He⁺ in a hard sphere with a trigonal field and a magnetic field

In atomic units and without spin, H = ½(p + A)² − 2/r + 0.1(x³ − 3xy²), with A = 0.2(−y, x, 0), in the continuum ball r < 3, with ψ = 0 at its wall. Enclose E, the lowest level with L_z ≡ 1 mod 3 and even parity in z. Levels are counted within that sector.

Bounds are rounded outwards (lower ones and floors down, upper ones up). Gaps come from the printed numbers.

Split off U = 0.1(x³ − 3xy²) + 0.02(x² + y²), which is at least −2.7 in the ball. The rest, including 0.2L_z, separates, and local energies bound its first levels:
level | orbital (m) | at least | with U = −2.7
1 | 2p (1) | −0.023 | −2.723
2 | 3d (−2) | 0.321 | −2.379
3 | 4f (1) | 1.886 | −0.814
4 | 3p (1) | 1.886 | −0.814
5 | 5g (−2) | 2.350 | −0.350
6 | 4d (−2) | 2.808 | 0.108
7 | 6h (−5) | 2.931 | 0.231
8 | 5g (4) | 3.550 | 0.850

Try f = r(3 − r)Y(1, 1), where Y(ℓ, m) are normalized spherical harmonics with Condon–Shortley signs.
  (x³ − 3xy²)Y(1, 1) = r³[−(6√5/35)Y(2, −2) − (4√105/105)Y(4, 4) + (2√15/105)Y(4, −2)], and ⟨r³⟩ = 63/8.
  (x² + y²)Y(1, 1) = r²[(4/5)Y(1, 1) − (2√14/35)Y(3, 1)], and ⟨r²⟩ = 15/4.
With ⟨½p²⟩ = 7/6 and ⟨1/r⟩ = 7/12, E ≤ 7/6 − 7/6 + 0.2 + 0.06 ≤ 0.260, and the variance is 1.004. Temple's bound E ≥ ⟨H⟩ − variance/(ρ − ⟨H⟩) needs a floor ρ under level 2 but above ⟨H⟩, and −2.379 is too low.

To raise it, replace U by sU − 2.7(1 − s), so that every level rises with s. A floor ρ for one level then stays valid at larger s. There, each negative root of (H − ρ)v = μ(H − ρ)²v in a basis gives a floor ρ + 1/μ for one of the levels below (Lehmann). With 225 polynomials, and each s chosen beforehand from their Ritz values:
s | floor used | new floors, from level 1 | seconds, given the matrices
0.2 | 0.850 for level 8 | −2.181, −1.825, −0.271, −0.269, 0.201, 0.635, 0.815 | 0.08
0.25 | 0.815 for level 7 | −2.047, −1.686, −0.137, −0.133, 0.338, 0.763 | 0.02
0.35 | 0.763 for level 6 | −1.783, −1.407, 0.128, 0.137, 0.614 | 0.02
0.5 | 0.614 for level 5 | −1.391, −0.989, 0.518, 0.541 | 0.02
1 | 0.518 for level 3 | −0.122, 0.407 | 0.02
With ρ = 0.407 as the floor for level 2, the single function f gives about 0.2600 − 1.004/0.147, so E ≥ −6.6. Four orthogonal functions, each normalized, do better:
function | row of H | row of H² | coefficient
r(3 − r)Y(1, 1) | 0.260, 0.716, −0.340, −0.123 | 1.0720, 3.3935, −0.6703, −1.2075 | 15
r(3 − r)(r − 15/8)Y(1, 1) | 0.716, 2.390, −0.263, −0.315 | 3.3935, 14.2137, −1.6674, −3.3944 | −3
r²(3 − r)Y(2, −2) | −0.340, −0.263, 0.679, 0.993 | −0.6703, −1.6674, 2.9198, 9.4939 | 8
r²(3 − r)(r − 21/10)Y(2, −2) | −0.123, −0.315, 0.993, 3.802 | −1.2075, −3.3944, 9.4939, 37.5944 | −2
That mixture has ⟨H⟩ ≈ −22.918/302 ≈ −0.076, ⟨H²⟩ ≈ 48.0287/302 ≈ 0.1590 and variance 0.153, so −0.40 ≤ E ≤ −0.07.

Lehmann's lower bound is Temple's for the best mixture. Here it and Ritz's upper bound use polynomials in r, x, y and z that vanish at the wall, and Δ ≈ 0.530 is the distance to level 2.
degree | functions | Lehmann from 0.407 | Ritz | gap/Δ | seconds, given the matrices
2 | 1 | −6.6 | 0.3 | 13 | 0.004
3 | 3 | −0.55 | −0.04 | 0.96 | 0.004
4 | 6 | −0.27 | −0.09 | 0.34 | 0.005
5 | 11 | −0.192 | −0.108 | 0.16 | 0.004
6 | 18 | −0.1265 | −0.1187 | 0.015 | 0.005
8 | 39 | −0.1235 | −0.1216 | 0.0036 | 0.005
10 | 72 | −0.121915 | −0.121835 | 1.5e-4 | 0.008
12 | 120 | −0.121854 | −0.121838 | 3.0e-5 | 0.02
15 | 225 | −0.121838596 | −0.121838516 | 1.5e-7 | 0.04
The first floor, −2.379, is below E itself.

The best function has ⟨x³ − 3xy²⟩ ≈ −2.68 (f has 0) and ⟨x² + y²⟩ ≈ 2.58 (f has 3.00), and its largest weights are 0.7716 on Y(1, 1), 0.2186 on Y(2, −2), 0.0044 on Y(4, 4), 0.0036 on Y(5, −5) and 0.0012 on Y(3, 1) (uncertified).

Scaling the applied fields:
factor | steps in s | level 2's floor before | after | lower | upper
0.1 | 1 | 0.411 | 0.681 | −0.20262 | −0.20261
0.3 | 1 | −0.209 | 0.603 | −0.16647 | −0.16646
0.7 | 2 | −1.449 | 0.468 | −0.11761 | −0.11760
1 | 5 | −2.379 | 0.407 | −0.12184 | −0.12183
1.3 | 7 | −3.309 | 0.397 | −0.17840 | −0.17839